A two-dimensional donor in a disc with a magnetic field: hypervirial bounds

In effective atomic units, H = ½(−i∇ + A)² − 1/r acts in the 2D continuum region r < 4, with ψ = 0 at r = 4. The vector potential A_φ = 0.05r describes a uniform field B = 0.1. States go as e^(imφ). Use moments of the density to locate E, the lowest level with m = −1, and its force on the wall at r = R = 4, meaning −∂E/∂R at fixed potential. Levels are counted within that sector.

Bounds, including intermediate ones, are rounded outwards (lower ones down, upper ones up), and the e at which the search starts is rounded down. Gaps come from the printed numbers.

Here ½(m/r + A_φ)² = 0.5/r² − 0.05 + 0.00125r². With r = 4x and e = 32E, u = √r × (radial function) obeys −u″ + Qu = eu, where Q = (3/4)/x² − 8/x − 8/5 + (16/25)x². Let ∫u² dx = 1 and w = u′(1)². For g(0) = 0, the commutator with g∂ + ∂g gives ⟨Dg⟩ = g(1)w, where Dg = ½g‴ + 2(e − Q)g′ − Q′g. So
  g = x: w = 2e + 8⟨1/x⟩ + 16/5 − (64/25)⟨x²⟩
  g = x²: w = 4e⟨x⟩ − (3/2)⟨1/x⟩ + 24 + (32/5)⟨x⟩ − (96/25)⟨x³⟩
  g = x³: w = 6e⟨x²⟩ + 40⟨x⟩ + (48/5)⟨x²⟩ − (128/25)⟨x⁴⟩
  g = x⁴: w = 8e⟨x³⟩ + (15/2)⟨x⟩ + 56⟨x²⟩ + (64/5)⟨x³⟩ − (32/5)⟨x⁵⟩
  g = x⁵: w = 10e⟨x⁴⟩ + 24⟨x²⟩ + 72⟨x³⟩ + 16⟨x⁴⟩ − (192/25)⟨x⁶⟩
  g = x⁶: w = 12e⟨x⁵⟩ + (105/2)⟨x³⟩ + 88⟨x⁴⟩ + (96/5)⟨x⁵⟩ − (224/25)⟨x⁷⟩
  g = x⁷: w = 14e⟨x⁶⟩ + 96⟨x⁴⟩ + 104⟨x⁵⟩ + (112/5)⟨x⁶⟩ − (256/25)⟨x⁸⟩
If Dg > 0 inside and g(1) ≤ 0, the two sides have opposite signs, so no level has that e. Dg is linear in e, so checking two energies excludes all between. The windows below are placed knowing the levels, from local-energy bounds.

The terms −0.05 + 0.00125r² are at least −0.05. Removing the wall at r = 4 lowers every level, to the Coulomb level n = 1 + 1/2 = 3/2, so E ≥ −1²/(2·1.5²) − 0.05 ≥ −0.2723. The search therefore starts at e = −9.

g = x + 5x² − 37x³ + 71x⁴ − 58x⁵ + 18x⁶ has g(1) = 0 and
  x·Dg = e(2x + 20x² − 222x³ + 568x⁴ − 580x⁵ + 216x⁶) + 1/2 + (616/5)x − (1831/2)x² + (55656/25)x³ − (11707/5)x⁴ + (21136/25)x⁵ − (544/5)x⁶ + (11136/25)x⁷ − (4032/25)x⁸.
At e = −9 that is 1/2 + (526/5)x − (2191/2)x² + (105606/25)x³ − (37267/5)x⁴ + (151636/25)x⁵ − (10264/5)x⁶ + (11136/25)x⁷ − (4032/25)x⁸, which stays above 0.47 on 0 < x < 1, coming closest near x = 0.29.
At e = −8 that is 1/2 + (536/5)x − (2151/2)x² + (100056/25)x³ − (34427/5)x⁴ + (137136/25)x⁵ − (9184/5)x⁶ + (11136/25)x⁷ − (4032/25)x⁸, which stays above 0.18 on 0 < x < 1, coming closest near x = 0.32.
This excludes −9 ≤ e ≤ −8.

g = 3x + 15x² − 159x³ + 391x⁴ − 436x⁵ + 237x⁶ − 51x⁷ has g(1) = 0 and
  x·Dg = e(6x + 60x² − 954x³ + 3128x⁴ − 4360x⁵ + 2844x⁶ − 714x⁷) + 3/2 + (1848/5)x − (6663/2)x² + (247448/25)x³ − (140023/10)x⁴ + (244952/25)x⁵ − 3256x⁶ + (55152/25)x⁷ − (53088/25)x⁸ + (13056/25)x⁹.
At e = −8 that is 3/2 + (1608/5)x − (7623/2)x² + (438248/25)x³ − (390263/10)x⁴ + (1116952/25)x⁵ − 26008x⁶ + (197952/25)x⁷ − (53088/25)x⁸ + (13056/25)x⁹, which stays above 1.3 on 0 < x < 1, coming closest near x = 0.68.
At e = −6.5 that is 3/2 + (1653/5)x − (7443/2)x² + (402473/25)x³ − (343343/10)x⁴ + (953452/25)x⁵ − 21742x⁶ + (171177/25)x⁷ − (53088/25)x⁸ + (13056/25)x⁹, which stays above 0.22 on 0 < x < 1, coming closest near x = 0.61.
This excludes −8 ≤ e ≤ −6.5.

g = 13x − 204x² + 713x³ − 761x⁴ − 97x⁵ + 565x⁶ − 229x⁷ has g(1) = 0 and
  x·Dg = e(26x − 816x² + 4278x³ − 6088x⁴ − 970x⁵ + 6780x⁶ − 3206x⁷) + 410 − (24272/5)x + (215069/10)x² − (953312/25)x³ + (686053/50)x⁴ + (563336/25)x⁵ − (40488/5)x⁶ − (109616/25)x⁷ − (25312/5)x⁸ + (58624/25)x⁹.
At e = 4 that is 410 − (23752/5)x + (182429/10)x² − (525512/25)x³ − (531547/50)x⁴ + (466336/25)x⁵ + (95112/5)x⁶ − (430216/25)x⁷ − (25312/5)x⁸ + (58624/25)x⁹, which stays above 0.82 on 0 < x < 1, coming closest near x = 0.63.
At e = 7 that is 410 − (23362/5)x + (157949/10)x² − (204662/25)x³ − (1444747/50)x⁴ + (393586/25)x⁵ + (196812/5)x⁶ − (670666/25)x⁷ − (25312/5)x⁸ + (58624/25)x⁹, which stays above 2.5 on 0 < x < 1, coming closest near x = 0.69.
This excludes 4 ≤ e ≤ 7.

Local-energy bounds show that the lowest level is the only one between e = −6.5 and 4, with the next Δ ≈ 31.0 higher. For each degree of g, linear programs extend chains of excluded windows inwards from those two values until the steps become small, each aimed part of the way to the known level and checked exactly. On what is left, any g with g(1) = 1 puts w between the extremes of Dg.
degree | new windows | e ≥ | e ≤ | gap/Δ | w ≥ | w ≤ | seconds
4 | 0 | −7 | 4 | 0.35 | 10 | 32 | 0.06
6 | 5 | −6.5 | −1.9 | 0.15 | 10.7 | 18.8 | 0.1
8 | 13 | −5.46 | −4.66 | 0.026 | 12.4 | 13.8 | 0.3
10 | 22 | −5.15 | −4.88 | 0.0087 | 12.93 | 13.38 | 0.5
12 | 6 | −5.10 | −4.92 | 0.0058 | 13.02 | 13.31 | 0.3
14 | 9 | −5.009 | −4.948 | 0.0020 | 13.16 | 13.27 | 0.5
16 | 7 | −4.981 | −4.956 | 8.1e-4 | 13.210 | 13.253 | 0.6
The best of these give −0.15566 ≤ E ≤ −0.15487, and the force w/(2R³) = w/128 lies between 0.10320 and 0.10354.

The eigenfunction has e ≈ −4.96, ⟨1/x⟩ ≈ 2.576, ⟨x⟩ ≈ 0.4702 and ⟨x²⟩ ≈ 0.2520 (uncertified), so the first relation reads w ≈ −9.92 + 20.61 + 3.20 − 0.65 ≈ 13.2.